Weighted clusters for the SU(4) Heisenberg model on the frustrated bilayer square lattice, J = (1, 1, 1)

SU(4) spins, each with four colours, sit on the infinite frustrated bilayer square lattice. Its 2D cell has two sites (A1, A2), and A1(1,0) is A1 shifted by (1,0) cells. Each cell's nine bonds form three symmetry classes:
class 1, J₁ = 1: A1–A1(1,0), A1–A1(0,1), A2–A2(1,0), A2–A2(0,1) (in a layer, making separate nets)
class 2, J₂ = 1: A1–A2 (rungs, making dimers)
class 3, J₃ = 1: A1–A2(1,0), A1–A2(−1,0), A1–A2(0,1), A1–A2(0,−1) (diagonals between the layers, making separate nets)
H = Σ J Pᵢⱼ counts each bond once. Pᵢⱼ swaps two sites' colours. Bound the ground-state energy per site, e.

Bounds are rounded outwards (lower ones down, upper ones up), and a tiny safety margin can shift even round values. Gaps and percentages come from the printed numbers.

Let p₁, p₂, p₃ be the means of ⟨P⟩ over each class. Then e = 2p₁ + 0.5 p₂ + 2p₃. The contents of Young diagrams with at most four rows show 4p₁ + p₂ + 4p₃ ≥ −3 on a nine-arm star. Multiplying by 0.5 gives e ≥ −1.5000.

Any state bounds e from above. These repeat a unit along the given cell vectors, perhaps with commuting or disjoint gates on top, so that interval arithmetic can evaluate them on the infinite lattice.
optimized unit | repeated by | e ≤
four unentangled spins | (1,1) (1,−1) | 10⁻⁶
two 8-site clusters | (2,2) (2,−2) | −0.9999
one 8-site cluster joined by four 2-site gates | (2,0) (0,2) | −0.9999

For Anderson's cluster bound, spread one cell's total couplings, 4 for p₁, 1 for p₂ and 4 for p₃, over the matching terms in a cluster, to make an operator W. Averaged over its symmetry copies, ⟨W⟩ = 2e in the ground state, so e ≥ λ/2 for its lowest eigenvalue λ. The weights can be tuned, and other terms added with weights that cancel over equivalent places, since neither changes that average. These are five of 38 clusters tried with tuned weights, each the best trade-off of bound and simplicity in its size range, except IV, picked as a weaker contrast:
I, a square with one of its 20 neighbours: A1, A1(1,0), A2(1,1), A2(0,1), A1(0,1)
II, a triangle with four of its 13 neighbours: A1, A2, A2(1,0), A2(0,1), A2(0,−1), A1(0,1), A1(0,−1)
III, a triangle with five of its 13 neighbours: A1, A2, A2(1,0), A2(0,1), A2(0,−1), A1(0,1), A1(0,−1), A1(−1,0)
IV, a class-1 square with four of its 20 neighbours: A1, A1(1,0), A1(1,1), A1(0,1), A2, A2(1,0), A2(0,1), A2(1,1)
V, a class-2 bond with its eight neighbours: A1, A2, A1(1,0), A1(−1,0), A1(0,1), A1(0,−1), A2(1,0), A2(−1,0), A2(0,1), A2(0,−1)

The table has certified lower bounds on e, with the number of free weights in brackets. The gap is from a row's best bound to the best trial state's energy, relative to 2.1249, that state's depth below the infinite-temperature energy 1.125.
cluster | sites | bonds by class | equal weights | tuned weights | added pair terms | added three-site terms | gap | seconds
I | 5 | 3+1+3 | −3.1667 | −3.0715 (4) | −2.8334 (5) | −2.8334 (10) | 86% | 0.1
II | 7 | 5+3+5 | −2.1667 | −2.0847 (5) | −2.0847 (6) | −2.0847 (15) | 51% | 0.4
III | 8 | 6+3+6 | −2.1667 | −1.8334 (3) | −1.8214 (4) | −1.8089 (9) | 38% | 0.6
IV | 8 | 8+4+8 | −2.5001 | none free | none free | none free | 71% | <0.1
V | 10 | 8+5+8 | −1.8001 | −1.5001 (1) | none free | not run | 24% | 2
On V, tuned weights close 37% of the gap from −1.8001 and added pair terms none. The 7 sites of II beat the 8 of IV by 0.4154.

Number the sites of V from 1 to 10. Each row's terms share its weight evenly.
for | terms | equal weight | mean in a ground state of that W | tuned weight
p₁ | 1–3, 1–4, 1–5, 1–6, 2–7, 2–8, 2–9, 2–10 | 4 | −0.375 | 4
p₂ | 1–2 | 0.2 | 1.000 | 0.7
p₂ | 3–7, 4–8, 5–9, 6–10 | 0.8 | −1.000 | 0.3
p₃ | 1–7, 1–8, 1–9, 1–10, 2–3, 2–4, 2–5, 2–6 | 4 | −0.375 | 4
Equal weights let p₂ be −1.000 on 3–7 but 1.000 on the equivalent 1–2. Tuning gives these two terms the weights 0.075 and 0.70, and both means become −1.000 in a mixture of the tuned W's lowest states. For the Young diagrams [4,4,1,1], [5,3,1,1], [6,2,1,1], [3,3,2,2], [4,2,2,2], W's lowest levels are −3.0000, −2.8500, −2.7000, −2.6000, −2.6000, and no other sector goes below the least of them. With these rounded weights, interval Cholesky factorization proves W ≥ −3.0001, so e ≥ −1.5001.

No cluster here improves on the −1.5000 worked out above. So −1.5000 ≤ e ≤ −0.9999, which is 0.9999 to 1.5000 below the unentangled state's 0.
uncertified mean | optimum of cluster V | best trial state | difference × coefficient in e
p₁ | −0.2500 | −0.1250 | 0.2500
p₂ | −1.0000 | −1.0000 | 0.0000
p₃ | −0.2500 | −0.1250 | 0.2500
The last column adds up to 0.5000, which differs from cluster V's gap of 0.5002 owing to rounding.

Retuning cluster III, without added terms, at other values of J₃ gives these bounds, beside its uncertified means:
J₃ | e ≥ | p₁ | p₂ | p₃
0.25 | −1.7852 | −0.98 | 0.04 | 0.30
0.5 | −1.6382 | −0.99 | 0.09 | 0.29
0.75 | −1.6763 | −0.37 | −0.98 | −0.29
1.25 | −2.0090 | −0.29 | −0.98 | −0.37
1.5 | −2.3882 | 0.18 | 0.40 | −0.99
2 | −3.3816 | 0.22 | 0.33 | −1.00
Used as a trial state at another J₃, the original ground state has energy e + (2p₃)(J₃ − 1), which can't be below that row's bound. Since e ≤ −0.9999, J₃ = 0.25 gives p₃ ≤ (−1.7852 + 0.9999)/(−1.5) ≤ 0.524.